Raising a lower bound with batches of operators: 9 electrons in 7 orbitals of NO at 2.30 Å

NO, with its nuclei 2.30 Å apart along z. We keep 9 electrons in 7 localized ROHF/cc-pVDZ orbitals of the doublet, and freeze the other 6. Filled in the mean field: 1 = pz(N), 2 = s(N), 3 = px(O), 4 = py(O). Half filled: 5 = px(N). Empty: 6 = py(N), 7 = pz(O).

Let a_p and b_p remove an up and a down electron from orbital p, and E_pq = a_p†a_q + b_p†b_q. Then H = Σ h_pq E_pq + ½ Σ (pq|rs) (E_pq E_rs − δ_qr E_ps) is defined by these rounded integrals, with h_pq = h_qp and (pq|rs) = (qp|rs) = (rs|pq). Any others are set to zero. That can drop small repulsion integrals, apart from their mean field, which we add to h. With that and the rounding, this H is only a model of the active space. Energies are in millihartree.
h11 = −3904, h22 = −4368, h33 = −3899, h44 = −3898, h55 = −3879, h66 = −3900, h77 = −3987, h12 = −155, h17 = 7, h27 = −63, h35 = 6, h46 = 10
(11|11) = 652, (11|22) = 645, (11|33) = 252, (11|44) = 253, (11|55) = 613, (11|66) = 618, (11|77) = 296, (22|22) = 689, (22|33) = 227, (22|44) = 228, (22|55) = 676, (22|66) = 681, (22|77) = 268, (33|33) = 795, (33|44) = 715, (33|55) = 222, (33|66) = 222, (33|77) = 704, (44|44) = 793, (44|55) = 222, (44|66) = 223, (44|77) = 703, (55|55) = 715, (55|66) = 648, (55|77) = 259, (66|66) = 728, (66|77) = 260, (77|77) = 770
(12|12) = 132, (13|13) = 2, (14|14) = 2, (15|15) = 34, (16|16) = 34, (17|17) = 44, (25|25) = 138, (26|26) = 139, (27|27) = 11, (34|34) = 40, (35|35) = 2, (37|37) = 39, (46|46) = 3, (47|47) = 39, (56|56) = 37, (57|57) = 3, (67|67) = 3
(11|12) = −5, (11|17) = 90, (11|27) = 26, (11|35) = 12, (11|46) = 15, (22|12) = −4, (22|17) = 97, (22|27) = 34, (22|35) = 14, (22|46) = 18, (33|12) = 42, (33|17) = −91, (33|27) = −16, (33|35) = −26, (33|46) = −27, (44|12) = 42, (44|17) = −91, (44|27) = −15, (44|35) = −22, (44|46) = −31, (55|12) = −6, (55|17) = 91, (55|27) = 33, (55|35) = 16, (55|46) = 17, (66|12) = −7, (66|17) = 93, (66|27) = 34, (66|35) = 14, (66|46) = 20, (77|12) = 49, (77|17) = −94, (77|27) = −14, (77|35) = −20, (77|46) = −25
(12|17) = −8, (12|27) = 28, (13|15) = 2, (13|25) = 2, (13|37) = −8, (14|16) = 2, (14|26) = 2, (14|47) = −8, (15|25) = −3, (15|57) = 8, (16|26) = −3, (16|67) = 8, (17|27) = 12, (17|35) = 7, (17|46) = 8, (23|25) = 5, (23|37) = −2, (24|26) = 6, (24|47) = −2, (25|37) = −2, (25|57) = 11, (26|67) = 11, (27|35) = 2, (27|46) = 2, (34|36) = −2, (34|45) = −2, (35|46) = 2, (37|57) = −2, (47|67) = −2

E₀ is the lowest energy of this finite-basis H for 9 electrons with total spin 1/2. ⟨H⟩ is linear in the moments γ_pq = ⟨E_pq⟩ and Γ(pq|rs) = ⟨E_pq E_rs⟩ − δ_qr γ_ps, the spin-free one- and two-electron reduced density matrices (RDMs). As H is real, we can take the state to be real, with γ_pq = γ_qp and Γ(pq|rs) = Γ(rs|pq) = Γ(qp|sr). Minimizing ⟨H⟩ over all values of the moments that meet a chosen set of necessary conditions is a semidefinite program, and gives a lower bound (the variational 2-RDM method, or bootstrap).

Our operators are the excitations E_pq, the triplet excitations M_pq = √6 b_p†a_q, the singlet pairs S_pq = b_q a_p + b_p a_q, the triplet pairs T_pq = √6 a_q a_p, the hole pairs S† and T†, and c_p = √2 a_p and c†. The square roots only clear fractions. Averaging a state over all directions of its spin leaves γ and Γ unchanged, so we always do so, for trial states too. Then γ and Γ determine the averages of our operators' products.

The N-representability conditions that we impose are:
- Sum rules, two for the number of electrons and one for the total spin: Σ γ_pp = 9, Σ_r Γ(pq|rr) = 8γ_pq and Σ Γ(pq|qp) = −24.
- Box bounds: 0 ≤ γ_pp ≤ 2, 0 ≤ Γ(pp|qq) ≤ 4, and any other γ is within ±1 and Γ within ±2.
- ⟨A†A⟩ ≥ 0 for each single operator A above.
- The square O†O has ⟨O†O⟩ ≥ 0 for every real combination O of the operators in a chosen basis, so that their moment matrix ⟨A†B⟩ is positive semidefinite. It has a block for each type of operator, and the constant 1 counts as type E. Complete blocks give the P (S, T), Q (S†, T†) and G (E, M) conditions.

This H is small enough to diagonalize, so we do that first. To make a trial state, we take the main kets of the exact lowest state, and optimize and round their amplitudes. This trial state, which we don't normalize, gives an upper bound. In its kets, pq creates the singlet pair a_p†b_q† + a_q†b_p†, pp creates a_p†b_p†, and a lone p creates a_p†.
ψ = 50|17 22 33 46 5⟩ − 23|11 22 33 46 5⟩ + 17|17 22 33 56 4⟩ + 16|16 22 33 47 5⟩ + 15|15 22 33 46 7⟩ − 11|11 22 33 56 4⟩ + 5|17 22 33 44 5⟩ − 4|22 33 45 77 6⟩ − 3|11 22 33 44 5⟩ + 2|15 22 33 44 7⟩ − 2|22 33 56 77 4⟩ + |11 33 46 77 5⟩ − |14 25 33 77 6⟩
Its energy is U ≈ −21109.150. The orbitals hold 1.13, 2.00, 2.00, 1.01, 1.00, 0.99 and 0.87 electrons. By the gap we mean U minus the lower bound, and by a gain or loss a rise or fall of the lower bound. We also solve with complete blocks beforehand, and use that bound and E₀ to judge our progress and decide when to stop.

We start from the 95 operators that come nearest to annihilating ψ, and add 9 by a quick search that, after each solve, takes the candidate with the highest estimated gain per operator. That gives this basis:
Block E: all but the constant, E12, E13, E14, E41, E42, E43, E45, E46, E52, E53, E54, E57, E62, E63, E67, E71, E72, E73 and E75
Block M: M14, M17, M21, M22, M23, M24, M25, M26, M27, M31, M32, M33, M34, M35, M36, M37, M45, M46, M54, M57, M64, M67, M71
Block S: S11, S15, S16, S33, S44, S47, S55, S56, S66, S77
Block S†: all but S14†, S45†, S46†, S57†, S67† and S77†
Block T: T14, T17, T45, T46, T57, T67
Block T†: T12†, T13†, T23†, T24†, T25†, T26†, T27†, T34†, T35†, T36†, T37†
Block c†: c2†, c3†
The bound is then −21566.

For a large molecule, one solve for each operator is too slow, so here we add batches of up to 7. A candidate is an operator or small group that would give its block a negative eigenvalue at the minimizer, and its square is that of the lowest eigenvector. In each round we shortlist up to 80 candidates, by cheap estimates that use ψ. Choices are made before rounding, and ties or very near ties are broken arbitrarily. Gains, losses and computed bounds follow from the rounded gaps, so a very small gain or loss shows as zero. Moments, matrix entries, weights and other diagnostics are each rounded from unrounded values, so they can disagree in the last digits, or show as zero when small. Numbers are computed in floating point unless they are called proved. Proved bounds are rounded outwards, and the windows between them come from the printed numbers. By the minimizer we mean the optimal moments, taken near their analytic centre if they aren't unique.

If a square averages to −v at the minimizer, forcing it up to zero should raise the bound by about kv²/2, where k is its stiffness. A new operator often gains more than that, since it allows other squares too. One extra solve gives the stiffness of every square: 1/k = gᵀ(∇²Φ)⁻¹g, where g is the gradient of that average with respect to the independent moments, and Φ = −μ Σ log det is the interior-point solver's barrier, summed over the blocks and scalar inequalities, at the central path's point with μ = gap/200.

Candidates can overlap, if they push the minimizer the same way. With C_ij = g_iᵀ(∇²Φ)⁻¹g_j, the overlap of two is C_ij/√(C_ii C_jj), and a batch's joint estimate is the maximum of w·v − wᵀCw/2 over weights w ≥ 0. We fill batches in several ways: by violation per operator, by estimate per operator, by whatever adds most to the joint estimate per operator, and by estimate within each of the two most promising blocks, if that gives a full batch that is new. To offset the factors √6, we divide the violations in blocks M, T and T† by 3 before comparing them. We then solve again for each batch and keep the best. The gains of single candidates and pairs are shown only for comparison, and the pairs are mostly those with the lowest and highest overlaps.

The dual solution is a certificate: it writes ⟨H⟩ as the bound plus nonnegative terms, such as weighted squares. A term's slack is its value in ψ, so the slacks add up to the gap and show where the bound, or ψ, falls short. In a tight certificate, an operator's square can therefore have a large weight only if the operator nearly annihilates ψ. A certificate's split into squares isn't unique, so squares that we quote in different places can come from different splits.

Round 1. The gap is 457.
Terms with most slack, taking at most one from each block: 50(1 − γ46) has 45; 22(2 + Γ(25|57)) has 43.
The off-diagonal moments that lower the minimizer's energy most, relative to ψ, are Γ(17|33) = 0.52 (−0.68 in ψ; coefficient −182 in ⟨H⟩, counting every term with this moment), Γ(17|44) = 0.74 (−0.34 in ψ; coefficient −182 in ⟨H⟩) and Γ(17|77) = 1.05 (0.07 in ψ; coefficient −188 in ⟨H⟩).
The candidates in any of the batches:
add | lowest eigenvector of the enlarged matrix | eigenvalue −v | eigenvector's square in ψ | k | kv²/2 | gain
E14 | 0.7 E14 + 0.5 E61 − 0.5 E74 + 0.1 E16 + … | −2.6 | 0.40 | 14 | 47 | 33
E41 | 0.7 E41 − 0.4 E47 + 0.4 E26 + 0.3 E16 + … | −4.0 | 0.60 | 12 | 96 | 53
E42 | 0.8 E26 + 0.7 E42 − 0.04 E47 + … | −1.7 | 0.43 | 63 | 91 | 23
E46 | 0.7 E46 + 0.4 E17 − 0.3 E44 + 0.3 E66 + … | −2.4 | 1.4 | 18 | 52 | 102
E62 | 0.8 E24 + 0.6 E62 + 0.05 E61 − 0.04 E76 + … | −1.5 | 0.38 | 64 | 72 | 23
E72 | 0.7 E72 + 0.5 E27 + 0.5 E35 − 0.1 E17 + … | −2.4 | 0.58 | 19 | 55 | 34
E75 | 0.7 E75 + 0.4 E25 − 0.4 E37 + 0.4 E15 + … | −3.4 | 0.58 | 23 | 133 | 79
M42 | 0.8 M26 − 0.7 M42 + 0.03 M67 + … | −5.2 | 1.3 | 7.5 | 101 | 23
M43 | 0.7 M43 + 0.7 M36 + 0.3 M45 − 0.03 M34 + … | −5.4 | 1.5 | 1.2 | 17 | 13
M44 | 0.7 M44 + 0.4 M71 + 0.4 M64 + 0.3 M17 + … | −7.5 | 1.3 | 3.3 | 93 | 72
M55 | 0.7 M55 − 0.5 M27 − 0.4 M71 − 0.3 M17 + … | −5.2 | 1.3 | 6.8 | 92 | 65
M61 | 0.7 M61 − 0.5 M14 − 0.5 M24 − 0.2 M67 + … | −6.1 | 1.3 | 1.4 | 26 | 16
M62 | 0.8 M24 − 0.6 M62 + 0.2 M14 + 0.04 M67 + … | −4.8 | 1.2 | 6.8 | 78 | 23
M72 | 0.7 M27 − 0.7 M72 − 0.2 M35 + … | −5.6 | 1.5 | 5.1 | 80 | 27
S35 | 0.7 S35 − 0.6 S77 + 0.3 S55 − 0.1 S44 + … | −2.8 | 0.55 | 2.9 | 11 | 10
S46 | 0.7 S46 + 0.5 S11 − 0.4 S33 − 0.3 S44 + … | −5.3 | 1.4 | 2.8 | 39 | 32
S46† | 0.7 S46† + 0.4 S22† − 0.4 S33† + 0.3 S11† + … | −7.2 | 0.58 | 4.0 | 104 | 74
S57† | 0.7 S57† + 0.4 S15† − 0.4 S37† + 0.4 S25† + … | −3.8 | 0.58 | 12 | 87 | 81
S77† | 0.7 S77† + 0.5 S22† − 0.4 S35† + 0.2 S33† + … | −5.8 | 0.11 | 5.1 | 86 | 72
Some pairs of them:
one | other | overlap | gain from both
E42 | E62 | 0.95 | 36
E42 | M42 | 0.94 | 23
E46 | M55 | −0.12 | 167
M43 | S77† | 0.00 | 87
The batches:
filled by | candidates | sum of estimates | joint estimate | gain
most violated | S46†; S77†; S46; E41; S57†; E75; S35 | 556 | 339 | 289
highest estimates | E75; S46†; M42; E42; E41; M55; M44 | 710 | 464 | 219
best joint estimate | E75; S46†; M72; M44; M55; M42; E72 | 658 | 551 | 253
block E only | E75; E42; E41; E62; E72; E46; E14 | 546 | 414 | 292
block M only | M42; M55; M44; M72; M62; M61; M43 | 487 | 390 | 209
We keep E14, E41, E42, E46, E62, E72 and E75. The new certificate has E46 in the square of E44 − 0.92 E66 + 0.86 E33 − 0.23 E46 + …, with weight 89, and its cross terms with E46 supply −35 of the coefficient −54 of Γ(33|46) in ⟨H⟩.

Round 2. The gap is 165.1.
Slack in each block or other part of the certificate, leaving out any that rounds to zero: box bounds 32, single operators 16, E 49, M 22, S 38, S† 8.
The candidates in any of the batches:
add | eigenvector | −v | in ψ | k | kv²/2 | gain
E13 | 0.7 E25 + 0.6 E13 + 0.2 E75 + 0.1 E15 + … | −1.8 | 0.41 | 13 | 21 | 11.7
E43 | 0.7 E36 − 0.7 E43 − 0.09 E34 − 0.04 E65 + … | −1.6 | 0.47 | 17 | 22 | 6.4
E52 | 0.6 E52 + 0.6 E31 − 0.5 E37 − 0.1 E32 + … | −2.4 | 0.42 | 15 | 43 | 15.6
E53 | 0.7 E21 − 0.6 E53 − 0.2 E55 − 0.2 E17 + … | −1.8 | 0.50 | 13 | 21 | 20.7
E63 | 0.7 E34 − 0.7 E63 − 0.2 E65 − 0.09 E36 + … | −1.5 | 0.44 | 17 | 19 | 7.3
E71 | 0.6 E71 − 0.5 E77 + 0.4 E35 + 0.3 E11 + … | −0.92 | 0.53 | 36 | 15 | 48.5
E73 | 0.7 E73 − 0.6 E25 − 0.3 E75 + 0.3 E37 + … | −2.2 | 0.62 | 14 | 34 | 18.8
M43 | 0.7 M36 + 0.7 M43 + 0.3 M45 + … | −5.2 | 1.4 | 2.2 | 30 | 8.5
M53 | 0.7 M27 + 0.6 M53 − 0.3 M21 − 0.2 M33 + … | −3.9 | 1.3 | 4.8 | 37 | 17.8
S46 | 0.7 S46 − 0.7 S33 − 0.3 S77 − 0.2 S44 + … | −3.0 | 2.3 | 5.2 | 23 | 8.0
S14† | 0.7 S47† − 0.6 S16† − 0.5 S14† + … | −0.36 | 0.044 | 23 | 1.5 | 1.5
S45† | 0.7 S45† − 0.7 S34† − 0.05 S56† + … | −2.0 | 0.68 | 10 | 20 | 7.9
S46† | 0.7 S33† − 0.7 S46† + 0.08 S17† − 0.07 S11† + … | −3.5 | 0.59 | 5.2 | 32 | 9.1
S57† | 0.7 S57† − 0.5 S23† − 0.5 S37† + 0.2 S15† + … | −2.6 | 0.54 | 6.0 | 20 | 15.2
S77† | 0.7 S77† + 0.6 S33† − 0.4 S17† − 0.1 S35† + … | −2.1 | <0.01 | 22 | 49 | 32.9
T57† | 0.7 T57† − 0.7 T23† − 0.2 T13† + 0.2 T37† + … | −2.1 | 0.49 | 8.6 | 19 | 8.2
Some pairs of them:
one | other | overlap | gain from both
E43 | E63 | 0.93 | 8.2
M43 | S57† | 0.04 | 23.1
S46 | S46† | 0.88 | 9.4
S14† | S77† | −0.22 | 45.2
The batches:
filled by | candidates | sum of estimates | joint estimate | gain
most violated | S46†; S46; S57†; E52; E73; S77†; S45† | 221 | 162 | 77.8
highest estimates | S77†; E52; M53; E73; S46†; M43; S46 | 248 | 139 | 74.4
best joint estimate | S77†; M53; S46†; S45†; E53; T57†; S14† | 179.5 | 179 | 96.2
block E only | E52; E73; E43; E53; E63; E13; E71 | 175 | 97 | 95.4
We keep E53, M53, S14†, S45†, S46†, S77† and T57†.

Round 3. The gap is 68.9.
Terms with most slack: the square of M71 − 0.42 M17 − 0.34 M21 + 0.24 M27 + … with weight 21 has 29; the square of E44 + 0.99 E33 − 0.88 E66 − 0.88 E55 + … with weight 107 has 11.
The candidates in any of the batches:
add | eigenvector | −v | in ψ | k | kv²/2 | gain
E13 | 0.5 E15 − 0.4 E51 + 0.4 E31 − 0.4 E13 + … | −0.16 | 0.35 | 11 | 0.1 | 0.7
E45 | 0.8 E65 − 0.5 E56 + 0.3 E36 + 0.2 E45 + … | −0.037 | 0.046 | 56 | <0.1 | 0.1
E57 | 0.5 E57 − 0.5 E37 + 0.5 E51 + 0.5 E31 + … | −0.27 | 0.17 | 21 | 0.8 | 1.0
E63 | 0.9 E65 − 0.4 E63 + 0.04 E56 − 0.03 E34 + … | −0.16 | 0.20 | 39 | 0.5 | 1.2
E67 | 0.9 E61 + 0.3 E41 + 0.3 E67 + 0.2 E16 + … | −0.084 | 0.090 | 68 | 0.2 | 0.5
E71 | 0.4 E71 + 0.4 E46 + 0.4 E11 − 0.3 E77 + … | −0.42 | 0.43 | 54 | 4.8 | 30.0
E73 | 0.7 E75 − 0.6 E73 − 0.3 E31 + 0.2 E15 + … | −0.44 | 1.0 | 10 | 1.0 | 1.8
M11 | 0.6 M71 − 0.5 M11 + 0.4 M17 − 0.3 M46 + … | −0.54 | 0.69 | 6.5 | 0.9 | 2.3
M11, M44 | 0.5 M11 − 0.5 M71 + 0.4 M44 − 0.3 M17 + … | −0.92 | 0.84 | 5.0 | 2.1 | 3.5
M41 | 0.8 M41 + 0.6 M67 + 0.04 M14 + … | −0.27 | 1.0 | 14 | 0.5 | 0.5
M47, M61 | 0.7 M67 + 0.6 M47 − 0.4 M61 + 0.07 M14 + … | −1.1 | 1.2 | 4.8 | 2.9 | 1.3
M51 | 0.7 M37 + 0.6 M57 − 0.4 M51 + 0.1 M31 + … | −0.33 | 0.74 | 8.1 | 0.4 | 0.6
M66 | 0.6 M46 − 0.5 M71 + 0.4 M66 − 0.3 M17 + … | −0.49 | 0.90 | 9.3 | 1.1 | 2.9
M66, M77 | 0.6 M77 + 0.5 M66 + 0.4 M46 + 0.4 M35 + … | −1.7 | 1.2 | 1.2 | 1.7 | 3.3
S17 | 0.9 S11 + 0.4 S17 + 0.1 S66 + 0.05 S77 + … | −0.088 | 0.025 | 31 | 0.1 | 0.2
S57 | 0.9 S15 + 0.4 S57 | −0.15 | 0.018 | 59 | 0.7 | 2.0
S67 | 0.9 S16 + 0.3 S67 − 0.2 S47 | −0.15 | 0.005 | 74 | 0.8 | 1.7
S57† | 0.6 S37† − 0.6 S57† − 0.4 S15† − 0.4 S13† + … | −0.48 | 0.39 | 13 | 1.5 | 3.0
S67† | 0.7 S16† − 0.5 S47† + 0.4 S14† + 0.4 S67† + … | −0.30 | 0.17 | 40 | 1.8 | 3.5
T45† | 0.7 T45† − 0.7 T34† − 0.2 T36† | −0.57 | 0.32 | 8.8 | 1.4 | 0.8
Some pairs of them:
one | other | overlap | gain from both
E57 | E71 | −0.37 | 40.3
E57 | E73 | 0.82 | 2.2
E67 | S67 | 0.20 | 2.6
E73 | S57† | 0.78 | 3.8
The batches:
filled by | candidates | sum of estimates | joint estimate | gain
most violated | S57†; E73; E71; S67†; M66, M77; E57 | 11.6 | 10 | 46.1
highest estimates | E71; S67†; S57†; M47, M61; T45†; M66 | 13.5 | 11 | 38.6
best joint estimate | E71; E57; S67; M11; S57; S67†; S17 | 9.9 | 19 | 50.2
block E only | E71; E73; E57; E63; E67; E13; E45 | 7.4 | 8.6 | 46.6
block M only | M47, M61; M66; M11, M44; M41; M51 | 7.0 | 7.1 | 8.6
We keep E57, E71, M11, S17, S57, S67 and S67†.

Round 4. The gap is 18.74.
The candidates in any of the batches:
add | eigenvector | −v | in ψ | k | kv²/2 | gain
E13 | 0.6 E51 − 0.6 E25 + 0.4 E23 − 0.1 E13 + … | −0.013 | 0.026 | 580 | 0.05 | 0.20
E43 | 0.9 E65 − 0.4 E56 − 0.1 E34 + 0.1 E43 + … | −0.012 | 0.028 | 130 | 0.01 | 0.03
E52 | 0.9 E51 + 0.3 E57 − 0.3 E37 + 0.1 E52 + … | −0.0092 | 0.016 | 1700 | 0.07 | 0.19
E54 | 0.7 E36 − 0.5 E54 + 0.5 E56 + 0.1 E34 + … | −0.22 | 0.38 | 5.5 | 0.13 | 0.18
E63 | E65 − 0.2 E63 − 0.08 E34 + … | −0.021 | 0.037 | 140 | 0.03 | 0.06
E67 | 0.8 E61 − 0.4 E47 + 0.3 E67 − 0.3 E24 + … | −0.14 | 0.035 | 120 | 1.2 | 1.32
E73 | 0.7 E25 + 0.5 E51 − 0.4 E37 − 0.1 E73 + … | −0.0078 | 0.017 | 1100 | 0.03 | 0.14
M12 | 0.8 M27 + 0.6 M22 − 0.1 M12 + 0.09 M17 + … | −0.023 | 0.028 | 560 | 0.15 | 0.43
M44 | 0.6 M71 − 0.6 M11 − 0.4 M44 − 0.3 M35 + … | −0.35 | 0.55 | 22 | 1.3 | 1.74
M55 | 0.7 M17 + 0.4 M27 − 0.4 M46 − 0.2 M55 + … | −0.11 | 0.47 | 22 | 0.13 | 0.37
M66 | 0.7 M17 − 0.5 M46 + 0.4 M27 − 0.3 M66 + … | −0.21 | 0.57 | 19 | 0.42 | 0.70
M66, M77 | 0.6 M77 − 0.5 M17 + 0.4 M66 + 0.3 M46 + … | −0.70 | 0.73 | 2.1 | 0.51 | 1.10
M72 | 0.6 M71 − 0.5 M27 − 0.5 M21 + 0.08 M72 + … | −0.014 | 0.32 | 420 | 0.04 | 0.14
M76 | 0.9 M26 − 0.3 M76 − 0.2 M67 − 0.1 M14 + … | −0.032 | 0.12 | 81 | 0.04 | 0.10
M77 | 0.6 M17 − 0.4 M46 − 0.4 M11 − 0.3 M77 + … | −0.070 | 0.64 | 28 | 0.07 | 0.24
S26 | 0.9 S16 + 0.3 S67 + 0.08 S26 + … | −0.0064 | 0.012 | 2500 | 0.05 | 0.11
S35 | 0.7 S55 + 0.4 S77 − 0.3 S35 + 0.3 S11 + … | −0.089 | 0.12 | 27 | 0.11 | 0.22
S46 | 0.5 S66 + 0.4 S77 + 0.4 S11 − 0.3 S46 + … | −0.12 | 0.16 | 25 | 0.18 | 0.28
S57† | 0.7 S37† − 0.6 S25† − 0.3 S13† − 0.1 S57† + … | −0.025 | 0.018 | 220 | 0.07 | 0.81
T14†, T16†, T67† | 0.7 T67† − 0.6 T14† + 0.3 T16† + 0.2 T26† + … | −0.42 | 0.58 | 6.4 | 0.56 | 0.88
T17† | 0.9 T17† − 0.4 T35† + 0.3 T27† + 0.2 T12† | −0.13 | 0.36 | 19 | 0.16 | 0.30
Some pairs of them:
one | other | overlap | gain from both
E52 | E63 | −0.02 | 0.27
M55 | S26 | −0.16 | 0.52
M66, M77 | M76 | 0.68 | 1.10
M66, M77 | T14†, T16†, T67† | 0.60 | 1.49
The batches:
filled by | candidates | sum of estimates | joint estimate | gain
most violated | E54; E67; S46; M66, M77; M44; S35 | 3.43 | 3.1 | 4.03
highest estimates | M44; E67; M66; T14†, T16†, T67†; S46 | 3.66 | 2.9 | 3.69
best joint estimate | M44; E67; M66; T17†; M12; S57†; S26 | 3.35 | 3.4 | 4.90
block M only | M44; M66; M12; M55; M77; M72; M76 | 2.15 | 2.0 | 4.29
block E only | E67; E54; E52; E13; E73; E63; E43 | 1.52 | 1.3 | 1.73
We keep E67, M12, M44, M66, S26, S57† and T17†. To see why E61 and E67 go together, note that E61|11 22 33 46 5⟩ = E67|17 22 33 46 5⟩. These kets have amplitudes −23 and 50 in ψ, so they cancel in E61 + 0.46 E67. Its square averages to 0.028 in ψ, against 0.15 for E61 alone. The new certificate has E67 in the square of E61 + 0.46 E16 + 0.34 E67 + 0.19 E41 + …, with weight 17, and its cross terms with E67 supply 12 of the coefficient 14 of γ17 in ⟨H⟩.

With 28 operators added, the bound is −21122.99 and the gap is 13.84. We stop here, because little is left to gain in this way.

To judge what completing one block would gain, we can add up kv²/2 over the negative eigenvectors that it would have at the last minimizer:
block | lowest eigenvalue | Σ kv²/2 | gain
E | −0.023 | 0.12 | 0.40
M | −0.34 | 0.33 | 0.93
S | −0.053 | 0.10 | 0.33
T | 0.16 | 0 | 0.00
T† | −0.29 | 0.25 | 0.51
Completing every block, which gives all of P, Q and G, would leave a gap of 12.07. Adding the T1 and T2 conditions as well, ⟨O†O + OO†⟩ ≥ 0 for every cubic O, would leave 3.15.

The sum-of-squares certificate for the conditions that we chose, rounded to rational numbers and verified in exact arithmetic, proves E₀ ≥ −21122.99. These are some of its main squares:
weight | operator | slack
121 | E33 + 0.99 E44 − 0.91 E66 + 0.88 E77 + … | 1.7
32 | S47† − 0.39 S14† − 0.14 S16† − 0.04 S67† + … | 0.3
18 | E61 + 0.42 E16 + 0.34 E67 + 0.18 E41 + … | 0.4
17 | E51 + 0.33 E57 − 0.28 E37 + 0.23 E15 + … | 0.2
16 | S77† − 0.58 S17† + 0.49 S11† − 0.07 S55† + … | 0.03
5.3 | M71 − 0.61 M11 − 0.35 M35 + 0.35 M17 + … | 4.7
Note that E66|17 22 33 46 5⟩ = 0.5 E33|17 22 33 46 5⟩. So this ket of ψ is annihilated by E66 − 0.5 E33. Its square averages to 0.008 in ψ, against 1.0 for E66 alone.
Note that S47†|11 22 33 46 5⟩ = −S14†|17 22 33 46 5⟩. These kets have amplitudes −23 and 50 in ψ, so they cancel in S47† − 0.46 S14†. Its square averages to 0.020 in ψ, against 0.14 for S47† alone.
Note that E51|11 22 33 46 5⟩ = E57|17 22 33 46 5⟩. These kets have amplitudes −23 and 50 in ψ, so they cancel in E51 + 0.46 E57. Its square averages to 0.022 in ψ, against 0.14 for E51 alone.

With the trial state, we have proved −21122.99 ≤ E₀ ≤ −21109.15, a window of 13.84. Our earlier diagonalization gave E₀ ≈ −21110.93, so the lower bound is off by 12.06 and the upper by 1.78.